Certified correlations of a spin-(½, 1, ½) Heisenberg strip with three sites, one triangle and two squares per cell

Each cell n ∈ ℤ has spins aₙ, bₙ and cₙ of lengths ½, 1 and ½ (ħ = 1), and

H = Σₙ [aₙ·bₙ + aₙ·cₙ + aₙ·aₙ₊₁ + bₙ·cₙ + bₙ·bₙ₊₁ + cₙ·aₙ₊₂].

Bound the mean of O = bₙ·bₙ₊₁, averaged over n, in every ground state, and then other correlations.

Bounds, including those on probabilities, are rounded outwards (lower ones down, upper ones up). Widths and probabilities come from the printed bounds.

The spectrum of O runs from −2 to 1. A matrix-product state of bond dimension χ = 48 has energy at most U = −2.7673 per cell. A ground state of H is a trial state for H + tΣₙO, so if that operator's energy is at least L(t), then t⟨O⟩ ≥ L(t) − U.

For t = 2, that operator is the sum of the translates of

K = a₂·b₂ + a₂·c₂ + a₂·a₃ + b₂·c₂ + 1.5 b₁·b₂ + 1.5 b₂·b₃ + c₁·a₃.

The lowest sectors of K begin at −5.208 for total spin 0, −6.160 for 1 and −6.093 for 2. So ⟨O⟩ ≥ (−6.160 + 2.7673)/2 ≥ −1.697.

For t = −1, take

K = a₂·b₂ + a₂·c₂ + a₂·a₃ + 0.65 b₁·c₁ + 0.35 b₂·c₂ + c₁·a₃.

The lowest sectors of K begin at −1.944 for total spin 0, −2.2462 for 1 and −2.244 for 2. So ⟨O⟩ ≤ (−2.247 + 2.7673)/(−1) ≤ −0.520.

Averaged over translations, any state's density matrix on the consecutive sites c₁, a₂, b₂, c₂, a₃, b₃, c₃, a₄, b₄ (written c₁…b₄) has equal marginals on its first and last six spins. Minimizing the energy over all such matrices, at round values of t picked with hindsight from the optimization below, gives:

t | L(t) | ⟨O⟩
−1 | −1.970 | ≤ −0.797
−0.5 | −2.339 | ≤ −0.856
−0.2 | −2.6931 | ≤ −0.371
2 | −5.784 | ≥ −1.509
5 | −10.229 | ≥ −1.493
10 | −17.701 | ≥ −1.494

With t optimized for each side, and shown rounded, the interval closes as follows. Each row rests on separate certificates, which are not printed. At infinite t, H drops out, which leaves a bound on O alone, such as an end of its spectrum. Widths are fractions of the operator's spectral range.

best cluster tried of each length, by L(0) | L(0) | best t (lower, upper) | ⟨O⟩ | width | time
b₁…a₃ | −3.678 | ∞, −0.976 | −2 to −0.637 | 45% | 0.1 s
b₁…b₃ | −3.197 | ∞, −0.79385 | −1.501 to −0.771 | 24% | 0.2 s
a₁…b₃ | −3.045 | ∞, −0.682 | −1.501 to −0.822 | 23% | 0.4 s
c₁…b₄ | −2.948 | 5.8, −0.686 | −1.493 to −0.899 | 20% | 0.9 s

Without any U, c₁…b₄ allows −1.501 to 1; with U = −1.99999 (χ = 1), −1.501 to −0.058; with U = −2.411 (χ = 2), −1.501 to −0.442; with U = −2.577 (χ = 4), −1.501 to −0.637; with U = −2.665 (χ = 8), −1.500 to −0.756.

The same method bounds other means. The last two columns, from the density matrix that gives L(0) and from the trial state, are uncertified.

operator | spectral range | proved on c₁…b₄ | width | at L(0) | trial state
aₙ·bₙ | 1.5 | −0.764 to 0.321 | 72% | −0.333 | −0.227
aₙ·cₙ | 1 | −0.521 to 0.164 | 69% | −0.146 | −0.157
aₙ·aₙ₊₁ | 1 | −0.487 to −0.061 | 43% | −0.320 | −0.320
bₙ·cₙ | 1.5 | −0.913 to 0.167 | 72% | −0.462 | −0.482
bₙ·bₙ₊₁ | 3 | −1.493 to −0.899 | 20% | −1.301 | −1.236
cₙ·aₙ₊₂ | 1 | −0.637 to 0.050 | 69% | −0.387 | −0.346
cₙ·aₙ₊₁ | 1 | −0.126 to 0.248 | 37% | 0.154 | 0.154
bₙ·aₙ₊₁ | 1.5 | −0.412 to 0.423 | 56% | 0.088 | 0.052
cₙ·bₙ₊₁ | 1.5 | −0.321 to 0.459 | 52% | 0.145 | 0.200

These averages over n have consequences. The spins aₙ and bₙ add up to ½ with mean probability 11.9 to 84.3%. The spins bₙ and cₙ add up to ½ with mean probability 22.2 to 94.2%. The signs of ⟨aₙ·bₙ⟩, ⟨aₙ·cₙ⟩, ⟨bₙ·cₙ⟩, ⟨cₙ·aₙ₊₂⟩, ⟨cₙ·aₙ₊₁⟩, ⟨bₙ·aₙ₊₁⟩ and ⟨cₙ·bₙ₊₁⟩ stay open.